Extended Bose–Hubbard model on the anisotropic triangular lattice at filling 1/2

Each site of the infinite anisotropic triangular lattice (parallel chains, joined by zigzag bonds) holds any number of bosons, n = b†b. A site has 2 chain bonds and 4 zigzag bonds.
H = −Σ_chain K_ij − 3 Σ_zigzag K_ij + (3/2) Σ_chain n_i n_j + (9/2) Σ_zigzag n_i n_j + Σ u_i, with K_ij = b_i†b_j + h.c. and u = 15n(n − 1).
Bound e, the lowest energy per site at mean density ⟨n⟩ = 1/2.

Bounds and percentage ranges are rounded outwards (lower ends down, upper ends up). Gaps and other percentages come from the printed numbers.

Anderson's bound writes H as a sum of overlapping cluster Hamiltonians h, each at least its lowest level. Single bonds need no chemical potential here. Each h conserves N = Σ n, so small N can be diagonalized (levels at or near the minimum are rounded down, to certified floors). For the tail of large N, h is bounded by a sum of one-site floors, since ±K_ij ≤ n_i + n_j, and n_i n_j ≥ 0.
A chain bond has h = −K₁₂ + (3/2)n₁n₂ + (1/14)(u₁ + u₂). On |1, 1⟩, |2, 0⟩ (symmetrized) it is [3/2, −2; −2, 15/7]. For N = 0…2 the lowest levels are 0, −1.0001, −0.204. For whole n the floor is (15/14)n² − (29/14)n ≥ n − 2 on each end, so h ≥ N − 4, which is at least −1 from N = 3 on.
A zigzag bond has 3 times the h of a chain bond.
So e ≥ −1.0001 + 2 × (−3.0003) ≥ −7.001.

For the star of bonds around a site, let h be 0.6u − 1.62n at the centre, plus the mean of 0.05u − 0.36n − K + 1.5n n_centre over its 2 chain neighbours, plus the mean of 0.35u − 1.35n − 6K + 9n n_centre over its 4 zigzag neighbours. For N = 0…7 the lowest levels are 0, −4.124, −4.903, −5.143, −5.1463, −4.967, −4.564, −3.92, and none is below −3.073 from there to N = 18. For whole n the floor is 9n² − 17.62n ≥ 3n − 11.62 on the centre, 0.375n² − 1.055n ≥ 3n − 10.9 on each of 2 tips and 1.3125n² − 3.15n ≥ 3n − 7.05 on each of 4 tips, so h ≥ 3N − 61.62, which is at least −4.62 from N = 19 on. The stars add up to H with u replaced by u − 3.33n, so e ≥ 1.665 − 5.1463 ≥ −3.482.

Trial states bound e from above. The best Gutzwiller product of one-site states that was found has probabilities P(0), P(1), … ≈ 0.534, 0.432, 0.033, 0.001, <0.001, … with |⟨b⟩| = 0.66. From its unrounded amplitudes, on-site energy 1.048, neighbours' interaction 2.625 and hopping −6.05 give e ≤ −2.377. Products of clusters of 2 sites, holding 1/4 of the zigzag bonds, give −2.491. Those of 3 sites, holding 1/3 of the chain bonds and 1/3 of the zigzag bonds, give −2.544. Those of 4 sites, holding 1/4 of the chain bonds and 1/2 of the zigzag bonds, give −2.627.

In the table, a cluster's bonds first have equal weights within a class, each with its share of its ends. Then each u, n, K_ij and n_i n_j gets its own weight. The chemical potential is optimized for every entry. Sectors up to the listed N are certified one by one, on symmetric states, which hold the lowest level by Perron–Frobenius. A star's rim is the bonds among its tips. Gaps from the reweighted bounds to −2.627 are relative to T = 6.01, the size of the hopping energy in the cluster product.
clusters | sites | N ≤ | states in the largest sector | e ≥ (equal) | e ≥ (reweighted) | gap | seconds
bonds | 2, 2 | 24 | 13 | −7.001 | −7.001 | 73% | 0.2
triangles | 3 | 5 | 12 | −4.558 | −4.552 | 32% | 0.07
two triangles on one bond | 4, 4 | 8 | 85 | −4.494 | −4.419 | 30% | 0.4
stars | 7 | 21 | 13152 | −3.540 | −3.480 | 14% | 6
stars with their rims | 7 | 21 | 75075 | −3.662 | −3.451 | 14% | 46

Once averaged over the lattice's symmetries, a state has the same ⟨n⟩, ⟨u⟩ and ⟨K⟩ throughout each class, and reweighting exploits that. The optimum of the equally weighted stars with their rims has these uncertified averages:
part | averages | its best share of the class's u or K
α: 1 site of degree 6 | ⟨n⟩ = 0.48, ⟨u⟩ = 0.90 | 0.55
β: 2 sites of degree 3 | ⟨n⟩ = 0.52, ⟨u⟩ = 0.88 | 0.08
γ: 4 sites of degree 3 | ⟨n⟩ = 0.50, ⟨u⟩ = 0.79 | 0.37
2 chain bonds α–β | ⟨K⟩ = 0.83 | 1.00
4 zigzag bonds α–γ | ⟨K⟩ = 0.87 | 0.96
4 zigzag bonds β–γ | ⟨K⟩ = 0.94 | 0.04
2 chain bonds γ–γ | ⟨K⟩ = 0.81 | <0.01
After reweighting, ⟨u⟩ = 0.90 on sites, ⟨K⟩ = 0.84 to 0.89 on chain bonds and ⟨K⟩ = 0.91 on zigzag bonds. Leaving the weights of n, of u or of the bonds unoptimized gives −3.456, −3.545 or −3.656. With all weights free, also making equivalent sites agree on every P(n) up to n = 4 adds nothing visible. At the reweighted optimum (−3.451) the 7-site cluster has N = 3 and 4 with weights 0.50 and 0.50, and P(n) ≈ 0.530, 0.441, 0.029, <0.001, … on a site of degree 6, against 0.533, 0.435, 0.032, <0.001, … in the cluster product. Thus −3.451 ≤ e ≤ −2.627, and the Gutzwiller bound is too high by 4.1% to 18% of T.

With the hopping scaled by s, using reweighted two triangles on one bond:
s | e ≥ | Gutzwiller e ≤ | its largest |⟨b⟩|
1/4 | 0.066 | 0.751 | <0.01
1/2 | −1.278 | 0.454 | 0.61
3/4 | −2.809 | −0.905 | 0.64
5/4 | −6.073 | −3.920 | 0.67
3/2 | −7.753 | −5.510 | 0.68
2 | −11.158 | −8.779 | 0.69
As e is concave in s, the true hopping energy at s = 1 is at least (−11.158 + 2.627)/1 = −8.531 and at most (−2.627 − 0.066)/0.75 < −3.590.